Two bosons and an impurity in a one-dimensional trap

Two identical bosons A of mass 2 and an atom B of mass 1 move on a continuous line, each in a harmonic trap with ħ = ω = 1. Pairs repel by gδ(x − x′), with g(AA) = 3 and g(AB) = 1. E is the lowest level of even parity of the internal motion, without the centre of mass's ½.

Bounds are rounded outwards (lower ones down, upper ones up). Gaps come from the printed numbers.

In mass-scaled coordinates this is a plane oscillator, where a pair of reduced mass μ makes a δ line of strength γ = g√μ: 3√1 = 3.0000 for AA and 1√(2/3) = 0.81650 for AB. Each ordering fills a wedge of angle φ, with cos²φ = 1 × (2/3)/2² = 1/6 (65.905°) for AAB and cos²φ = (2/3) × (2/3)/1² = 4/9 (48.190°) for ABA. Free levels are 1, 3, 3, 5, 5, 5, 7, 7, …, and hard cores on all three pairs give 1 + 180°/65.905° in AAB, so 1 ≤ E ≤ 3.732.

In the free state with (0, 0) quanta along and across AA, √π V = 3.0000 + 2 × 0.81650 ≈ 4.633, so first order estimates 1 + 4.633/√π = 3.614.

Weinstein weakens each line by letting it act on only n Hermite modes. With G their free resolvent, each negative eigenvalue of 1/γ + G(ε) is a level lifted above ε. Take ε = 2.1 and the mode exp(−x²/2), which leaves 1.6 for the motion across. On one line G = Γ(−0.55)/2Γ(−0.05) = 0.0867. Between lines √π G = Σⱼ C(2j, j) 4⁻ʲ cos²ʲφ/(2j + 1 − ε):
AA and AB: −1/1.1 + (1/12)/0.9 + (1/96)/2.9 + (5/3456)/4.9 + 0.000211/6.9 + …, so the whole series gives G = −0.4584
AB and the other AB: −1/1.1 + (2/9)/0.9 + (2/27)/2.9 + (20/729)/4.9 + (70/6561)/6.9 + …, so G = −0.3547.
On AA and the normalized sum of the AB modes (whose coupling to AA gains √2), 1/γ + G = [[0.3333 + 0.0867, −0.6483], [−0.6483, 1.2247 + 0.0867 − 0.3547]], with eigenvalues −0.013 and 1.39. Of one free level under 2.1, none can stay, so E ≥ 2.1. At 2.15, [[0.463, −0.612], [−0.612, 1.030]] lifts zero of one, too few.

Rayleigh–Ritz with polynomials in each wedge's polar coordinates gives upper bounds. Gaps are relative to the shift from 1, about 1.32.
n | trial functions | lower | upper | gap | time
1 | 6 | 2.10 | 2.35 | 19% | 60 ms
2 | 15 | 2.297 | 2.322 | 1.9% | 70 ms
4 | 45 | 2.3169 | 2.3216 | 0.36% | 80 ms
8 | 91 | 2.3203 | 2.3216 | 0.098% | 0.11 s
16 | 191 | 2.32122 | 2.32160 | 0.029% | 0.20 s
32 | 305 | 2.32147 | 2.32160 | 0.0098% | 0.49 s
So 2.32147 ≤ E ≤ 2.32160. Eight modes give 1.634 without AA (whose trial ⟨V⟩ is 0.231) and 1.688 without AB (whose trial ⟨V⟩ is 0.464).

The same methods enclose the other low levels of this symmetry.
level | free | bounds (lower at n = 8) | all cores hard
second | 3 | [3.772442, 3.772443] | 1 + 180°/48.190° ≈ 4.735 in ABA
third | 3 | [4.1694, 4.1726] | 3 + 180°/65.905° ≈ 5.731 in AAB
fourth | 5 | [5.590840, 5.590841] | 1 + 360°/65.905° ≈ 6.462 in AAB
fifth | 5 | [5.767668, 5.767673] | 3 + 180°/48.190° ≈ 6.735 in ABA
sixth | 5 | [6.0619, 6.0676] | 5 + 180°/65.905° ≈ 7.731 in AAB

Scaling all couplings:
g(AA), g(AB) | lower at n = 16 | upper
0.3, 0.1 | 1.2383839 | 1.2383890
1.5, 0.5 | 1.87394 | 1.87412
6, 2 | 2.81194 | 2.81235
30, 10 | 3.549798 | 3.549852